⁷¹Ni in the p3/2–f5/2–p1/2–g9/2 shell model with a surface delta force, spin 5/2

⁷¹Ni is modelled as 15 neutrons outside an inert ⁵⁶Ni core, in the finite basis of the orbits 1p3/2, 0f5/2, 1p1/2 and 0g9/2 at ε = 0, 0.8, 1.1 and 3.5 MeV. They interact only through the surface delta force −4πA δ(Ω₁₂), with all radial integrals set to 1 and A = 0.25 MeV. Bound E, the lowest of the 1,266 levels with spin I = 5/2 and either parity.

Bounds are rounded outwards (lower ones down, upper ones up). Gaps come from the printed numbers, and each set of other percentages is rounded to sum to 100%, counting any unlisted rest.

Some diagonal elements of the interaction V, in MeV:
f5/2–f5/2, J = 0, 2, 4: −0.75, −0.17, −0.07
f5/2–p1/2, J = 2, 3: −0.30, 0
f5/2–g9/2, J = 2…7: 0, −0.06, 0, −0.14, 0, −0.37
p1/2–p1/2, J = 0: −0.25
p1/2–g9/2, J = 4, 5: 0, −0.23
g9/2–g9/2, J = 0, 2, 4, 6, 8: −1.25, −0.30, −0.16, −0.09, −0.05
Between J = 0 pairs in p3/2, f5/2, p1/2, g9/2, V ≈ [−0.50, −0.61, −0.35, −0.79; −0.61, −0.75, −0.43, −0.97; −0.35, −0.43, −0.25, −0.56; −0.79, −0.97, −0.56, −1.25].

Average over all determinants of (p3/2)⁴ (f5/2)⁶ (p1/2)² (g9/2)³. Pair counts times means of the unrounded V are 6·(−0.167) for p3/2–p3/2, 24·(−0.125) for p3/2–f5/2, 8·(−0.125) for p3/2–p1/2, 12·(−0.125) for p3/2–g9/2, 15·(−0.150) for f5/2–f5/2, 12·(−0.125) for f5/2–p1/2, 18·(−0.125) for f5/2–g9/2, 1·(−0.250) for p1/2–p1/2, 6·(−0.125) for p1/2–g9/2 and 3·(−0.139) for g9/2–g9/2. With Σε = 17.5, this centroid, taken without regard to spin, is 3.58.

H is the sum over 105 pairs of V + (ε₁ + ε₂)/14, whose lowest eigenvalues are at least −2.494 (J = 0⁺), −0.985 (J = 2⁺), −0.369 (J = 4⁺) and −0.285 (J = 3⁻). So E ≥ 105·(−2.494) ≥ −261.87. By Sasaki's bound one pair state holds at most (15 − 1)/2 = 7 pairs, so filling the multiplets gives E ≥ 7·(−2.494) + 35·(−0.985) + 63·(−0.369) ≥ −75.18.

Minimizing ⟨H⟩ over two-body density matrices that obey necessary conditions gives a lower bound. Coupled to good angular momentum, the matrix has 65 entries, with ⟨I²⟩ = 35/4 (which fixes the spin only on average). D, Q and G require ⟨O†O⟩ ≥ 0 for O = aa, a†a† and a†a, and T1 and T2 require ⟨O†O + OO†⟩ ≥ 0 for a†a†a† and a†a†a, in blocks labelled by the rank and parity of O. Where a row's optimum clearly violates a block not yet imposed, one is named.
conditions | blocks, largest size | E ≥ | gap | violated eigenvalue | time
D | 13, 6 | −151.84 | 5637% | G(1⁺): −13 | 30 ms
DQ | 26, 6 | −20.07 | 845% | G(1⁺): −1.5 | 40 ms
DG | 29, 9 | 0.60 | 94% | Q(0⁺): −0.24 | 80 ms
DQG | 42, 9 | 1.27 | 69% | T2(3/2⁺): −0.066 | 0.1 s
+T1 | 63, 16 | 1.27 | 69% | T2(3/2⁺): −0.035 | 0.2 s
+T2 | 88, 50 | 1.40 | 65% | – | 1 s
From above, diagonalization in the better parity sector (6,006 states, 2 s) gives 3.18. So 1.40 ≤ E ≤ 3.18 MeV, with the lower bound from the +T2 row, whose own certificate isn't printed. Gaps to that upper bound are shares of 2.75 MeV, the depth of V's lowest eigenvalue.

In the trial state, the DQG certificate's squares make up its gap of 1.91 MeV (G 98%, Q 2%, D under 1%). Of its 16 G blocks, these matter most. Listed, from unrounded values, are the lowest eigenvalue at the DQ optimum, the MeV lost if the block is dropped, its squares' value in the trial state, and the main transitions in its leading square.
block | eigenvalue | loss | value | transitions
(1⁺) | −1.52 | 0.25 | 0.03 | 32% f5/2→p3/2, 24% f5/2→f5/2, 18% p3/2→f5/2
(3⁺) | −1.37 | 0.20 | 0.52 | 32% f5/2→f5/2, 24% p1/2→f5/2, 19% f5/2→p1/2
(2⁻) | −0.71 | 0.087 | 0.04 | 96% g9/2→f5/2
(3⁻) | −0.73 | 0.058 | 0.04 | 61% g9/2→p3/2, 35% g9/2→f5/2
(4⁻) | −0.95 | 0.049 | 0.04 | 51% g9/2→p1/2, 24% g9/2→p3/2, 21% g9/2→f5/2
(5⁻) | −0.95 | 0.045 | 0.04 | 50% g9/2→f5/2, 34% g9/2→p1/2, 12% g9/2→p3/2
(2⁺) | −1.20 | 0.027 | 0.01 | 31% f5/2→p3/2, 20% p3/2→f5/2, 20% p1/2→p3/2
(5⁺) | −0.93 | 0.011 | 1.12 | 98% g9/2→g9/2

The orbits' occupations (uncertified), and the number of pairs in the fullest J = 0 state:
optimum | p3/2 | f5/2 | p1/2 | g9/2 | pairs
DQ | 3.24 | 4.92 | 1.39 | 5.45 | 12.56
DQG | 3.92 | 5.81 | 1.93 | 3.34 | 1.71
+T1 | 3.92 | 5.81 | 1.93 | 3.34 | 1.71
+T2 | 3.92 | 5.83 | 1.93 | 3.33 | 1.69
diagonalization | 3.97 | 5.93 | 1.97 | 3.13 | 1.03

The lowest level of each of these spins, with the same H, has these two lower bounds and upper bound:
I | DQG | +T2 | E ≤
1/2 | 1.19 | 1.28 | 3.77
3/2 | 1.22 | 1.32 | 3.28
5/2 | 1.27 | 1.40 | 3.18
7/2 | 1.33 | 1.51 | 3.04
9/2 | 1.42 | 1.65 | 2.15
11/2 | 1.53 | 1.83 | 3.26
13/2 | 1.67 | 2.05 | 3.24
These figures can't order I = 1/2, 3/2, 5/2, 7/2, 11/2 or 13/2 against I = 9/2.